Casimir inequalities for the spin-1 Heisenberg comb

Each cell n ∈ ℤ has spins aₙ and bₙ of length 1 (ħ = 1), and

H = Σₙ [aₙ·aₙ₊₁ + 2 aₙ·bₙ].

Bound the ground-state energy per cell, e, in exact rationals by adding angular momenta.

Bounds and percentage ranges are rounded outwards (lower ends down, upper ends up). The gap and percentages come from the printed bounds.

Averaged over n, let x = ⟨aₙ·aₙ₊₁⟩ and y = ⟨aₙ·bₙ⟩, so that e = x + 2y. A block here is two groups of spins, with one coupling inside each and one between them. The pairs in a group of total length A add up to [A(A + 1) − Σs(s + 1)]/2, and groups of lengths A ≥ B have a scalar product in [−B(A + 1), AB]. A block's lowest level is a linear inequality on the means, and a linear program combines these.

Single bonds give x ≥ −2 and y ≥ −2, so e ≥ −2 − 4 = −6.

Blocks of three spins:
- a₁·(b₁ + a₂) ≥ −1×(2 + 1), so x + y ≥ −3 (the last optimum had −4).
Then e = (x + y) + y ≥ −3 − 2 = −5. An optimal point is x = −1, y = −2. Such blocks of four, five or six gain nothing in x and y alone.

All two-group blocks of up to six among seven consecutive spins (ordered a₁, b₁, a₂, …), with 10 unknowns, stay at −5.

From above, take products of blocks in which two groups at full length are coupled to their least total spin. The projection theorem gives the moments, and a bond between blocks has their product. Periods of 1, 2, 3 and 4 cells were searched.
- Single spins, repeated every two cells: point a₁, b₂ up and b₁, a₂ down. Then x = −1 and y = −1, so e ≤ −3.
- Pairs, repeated every cell: couple a₁ with b₁ to a singlet, so that ⟨a₁·b₁⟩ = −2. Then x = 0 and y = −2, so e ≤ −4.
- Up to five spins: nothing lower was found.

Numerically, locally translation-invariant density matrices on 7 spins certify e ≥ −4.375 (0.7 s for the best cluster tried), and a matrix-product state of bond dimension 32 certifies e ≤ −4.345 (0.5 s). The gap between the rational bounds −5 and −4 is 1.00, about 23% of |e| ≈ 4.345. By the numerical bounds, the rational lower bound's own error is 62 to 66% of that gap.

The matrix-product state has x = −0.672 and y = −1.837 (uncertified). Its excess over −5 is the sum of each inequality's slack times its multiplier:

inequality | slack | multiplier | product
x + y ≥ −3 | 0.491 | 1 | 0.491
y ≥ −2 | 0.163 | 1 | 0.163

These products, from the rounded means, add up to 0.654.

With coupling J on the y bonds, e = x + Jy. Other blocks then matter too:
- a₂·(a₁ + a₃) ≥ −1×(2 + 1), so x ≥ −3/2.
- a₂·(a₁ + b₂ + a₃) ≥ −1×(3 + 1), so 2x + y ≥ −4.

J | optimal x, y | e ≥
0 to 1/2 | −3/2, −1 | −3/2 − J
1/2 to 4 | −1, −2 | −1 − 2J